Making a bootstrap see the offset charge of a loop of three Josephson junctions

Superconducting islands 1 and 2 and the ground, 0, are joined by the junctions 1–0 (area 0.75), 1–2 (area 0.5, flux phase π) and 2–0 (area 0.5). A junction of the default area, 1, has capacitance C and Josephson energy 3, in units of e²/2C. A further capacitance C joins each of 1–0 and 2–0. H = 4(n − g)ᵀc⁻¹(n − g) + V, where c is the capacitance matrix in units of C, nⱼ = −i ∂/∂φⱼ counts Cooper pairs, with no cut-off, the offset charges are g = (0.2, 0.5), and
  V = −2.25 cos φ₁ − 1.5 cos φ₂ + 1.5 cos(φ₁ − φ₂).
Bound the ground energy E₀.

Bounds, including those on the charging energy, ε and the shift, are rounded outwards (lower ones down, upper ones up). Gaps and percentages come from the printed numbers.

Here c = [2.25, −0.5; −0.5, 2], so the charging energy at g = 0 is (32n₁² + 16n₁n₂ + 36n₂²)/17. With the offsets it is (800n₁² + 400n₁n₂ + 900n₂² − 520n₁ − 980n₂ + 297)/425. With uⱼ = exp(iφⱼ), n − g has the same commutators as n, so squares alone can't prove more than the ground energy at g = 0. But charges are integers, which makes each of these products P nonnegative:
  n₁(n₁ − 1), n₂(n₂ − 1), (n₁ + n₂)(n₁ + n₂ − 1), (n₁ − n₂)(n₁ − n₂ + 1)

Subtracting
  1.7n₂(n₂ − 1)
leaves the charging energy (1600n₁² + 800n₁n₂ + 355n₂² − 1040n₁ − 515n₂ + 594)/850, which is at least 0.425 for all real n. Its offset can only raise the energy, so E₀ ≥ 0.425 + min ε, where ε is the local energy of any exp F under (320n₁² + 160n₁n₂ + 71n₂²)/170 + V. Take
  F = 0.64 cos φ₁ + 0.67 cos φ₂ − 0.46 cos(φ₁ − φ₂)
  ∂₁F = −0.64 sin φ₁ + 0.46 sin(φ₁ − φ₂)
  ∂₂F = −0.67 sin φ₂ − 0.46 sin(φ₁ − φ₂)
  ε = (−2118235 − 3609476 cos φ₁ − 2735480 cos φ₂ + 1310720 cos 2φ₁ + 686080 cos(φ₁ + φ₂) + 2288720 cos(φ₁ − φ₂) + 318719 cos 2φ₂ − 1413120 cos(2φ₁ − φ₂) + 55476 cos(φ₁ − 2φ₂) + 488796 cos(2φ₁ − 2φ₂))/3400000
A sum of squares proves ε ≥ −1.66, so E₀ ≥ −1.235. On the charge states (−1, 0), (0, 0), (0, 1), (1, 0), (1, 1),
  H = [1617/425, −1.125, 0, 0, 0; −1.125, 297/425, −0.75, −1.125, 0; 0, −0.75, 217/425, 0.75, −1.125; 0, −1.125, 0.75, 577/425, −0.75; 0, 0, −1.125, −0.75, 897/425],
and the vector (0.25, 1, 0.79, 0.43, 0.44) gives E₀ ≤ −0.65.

Level L imposes ⟨O†O⟩ ≥ 0 on products of up to L of V's exponentials, or up to L − 1 and one charge, and ⟨O†PO⟩ ≥ 0 on products of up to L − 1. The duals are checked exactly. The gap is the distance to the best upper bound, relative to the shift E₀(g) − E₀(0) ≈ 0.359.

L | free moments | lower bound without P | with P | gap | seconds
1 | 20 | −1.45 | −1.22 | 1.2 | 0.03
2 | 98 | −1.1649 | −0.8438 | 0.16 | 0.5
3 | 248 | −1.150 | −0.805 | 0.047 | 8

A trial state with all |nⱼ| ≤ 15 gives E₀ ≤ −0.788. At g = 0, the last bound without P and a similar trial state put E₀(0) in [−1.150, −1.148], so the shift lies in [0.343, 0.362]. At level 2 the heaviest term with P is about 1.3 O†PO, with P = n₂(n₂ − 1) and O ≈ 1 + 0.1u₁ − 0.1u₂ − 0.1u₂⁻¹ + 0.1u₁⁻¹ + 0.1u₁u₂⁻¹ + 0.1u₁⁻¹u₂, rounded to tenths and without any smaller terms.

kept at level 2 (selected cases) | lower bound | part of the full gain
no P | −1.1649 | 0%
only ⟨P⟩ ≥ 0 | −0.9525 | 66.1%
only single islands' P | −0.8442 | 99.9%
only P = n₁(n₁ − 1) | −1.1458 | 5.9%
only P = n₂(n₂ − 1) | −0.8689 | 92.2%
only P = (n₁ + n₂)(n₁ + n₂ − 1) | −1.1287 | 11.3%
everything | −0.8438 | 100%

The last optimum without P has ⟨n⟩ = g, and its least ⟨P⟩ is ⟨n₂(n₂ − 1)⟩ = −0.19, which no integer charge allows.

As the first offset varies:

g₁ | E₀, from level 2 and a trial state
0 | [−0.866, −0.820]
0.1 | [−0.863, −0.811]
0.3 | [−0.811, −0.754]
0.4 | [−0.777, −0.718]